Stability against breakup of a trion on a neutral donor with hole mass 1.5 and electron mass 1

Five point charges move in continuous three-dimensional space, with H = Σ pᵢ²/2mᵢ + Σᵢ<ⱼ qᵢqⱼ/rᵢⱼ and ħ = 1. Particles 1 to 5 have charges +1, +1, −1, −1, −1 and masses ∞, 1.5, 1, 1, 1. E is the bottom of the spectrum. No exclusion principle is imposed, as if identical particles were bosons or all had different internal states. Labels such as 13 name groups of particles. Is there a bound state, and by how much?

All bounds are rounded outwards (lower ones down, upper ones up). Percentages come from the printed numbers and, except the first trial function's, are rounded down.

By the HVZ theorem the continuum starts at the lowest breakup into two fragments. A trial energy proves binding only against lower bounds on those. A fragment with no attraction counts as 0, and a pair with attraction −g/r and ν = 1/mᵢ + 1/mⱼ has −g²/(2ν). Triples are bounded below by a verified local energy (Barta) or by their pairs, and quadruples by a splitting into triples. Upper bounds come from Gaussians or from their own breakups. Rounded outwards:
13, 14, 15: g = 1, ν = 1, energy −0.5
23, 24, 25: g = 1, ν = 5/3, energy −0.3
123, 124, 125: [−0.50174, −0.50000], not shown to be below its pair 13
134, 135, 145: [−0.53050, −0.52774], at least 5.5% below its pair 13
234, 235, 245: [−0.31559, −0.31367], at least 4.5% below its pair 23
1234, 1235, 1245: [−0.98383, −0.84505]
1345: [−0.75114, −0.52774]
2345: [−0.45074, −0.31367]

The breakups, up to symmetry, are:
fragments | their charges | energy
1234 + 5 | 0, −1 | [−0.98383, −0.84505]
134 + 25 | −1, 0 | [−0.83050, −0.82774]
234 + 15 | −1, 0 | [−0.81559, −0.81367]
1345 + 2 | −2, +1 | [−0.75114, −0.52774]
123 + 45 | +1, −2 | [−0.50174, −0.50000]
2345 + 1 | −2, +1 | [−0.45074, −0.31367]
345 + 12 | −3, +2 | 0
The lowest is 1234 + 5.

A first trial function is exp(−Σ aᵢⱼrᵢⱼ²), with a₁₃ = a₁₄ = a₁₅ = 0.066, a₂₃ = a₂₄ = a₂₅ = 0.033 and the rest zero. Its kinetic energy is (3/2)Σaν ≈ (3/2)(3 × 0.066 × 1 + 3 × 0.033 × 5/3) ≈ 0.545. Each ⟨1/r⟩ is √(8/(πΩ)), where Ω is the pair's resistance in a network of conductances aᵢⱼ: Ω₁₂ = 15.15, Ω₁₃ = Ω₁₄ = Ω₁₅ = 11.78, Ω₂₃ = Ω₂₄ = Ω₂₅ = 16.84, Ω₃₄ = Ω₃₅ = Ω₄₅ = 20.20. The potential energy is 0.4100 − 3 × 0.4649 − 3 × 0.3889 + 3 × 0.3551 ≈ −1.086. The total, about −0.541, is 45% short of −0.98383.

Sums of such Gaussians, symmetrized and with every aᵢⱼ locally optimized as a random search adds terms, under a growing cap on their widths, give in ball arithmetic the upper bounds U. Margins are relative, and rounded down.
Gaussians | U | margin below −0.98383 | below −0.84505 (no proof) | seconds
1 | −0.745 | −24.3% | −11.9% | 0.03
4 | −0.854 | −13.2% | 1.05% | 0.1
12 | −0.895 | −9.03% | 5.91% | 0.8
35 | −0.90598 | −7.92% | 7.21% | 2.6
100 | −0.90817 | −7.70% | 7.46% | 9.0
300 | −0.90849 | −7.66% | 7.50% | 55

The best U is 0.063 below the fragments' own upper bound, but two upper bounds prove nothing. Binding stays unproved until 1234 + 5 can be shown to lie above −0.90849. A separate splitting of H into triples gives E ≥ −1.5052, so the binding energy is at most 0.661.

In the last trial state (⟨1/r⟩ is rounded so as to raise the energy, and ⟨r⟩ is uncertified):
pairs | qᵢqⱼ | ⟨1/r⟩ | ⟨r⟩ | ⟨r⟩ of the pair alone
12 | +1 | 0.41188 | 3.01 | –
13, 14, 15 | −1 | 0.61133 | 2.78 | 1.50
23, 24, 25 | −1 | 0.44972 | 3.35 | 2.50
34, 35, 45 | +1 | 0.31811 | 4.18 | –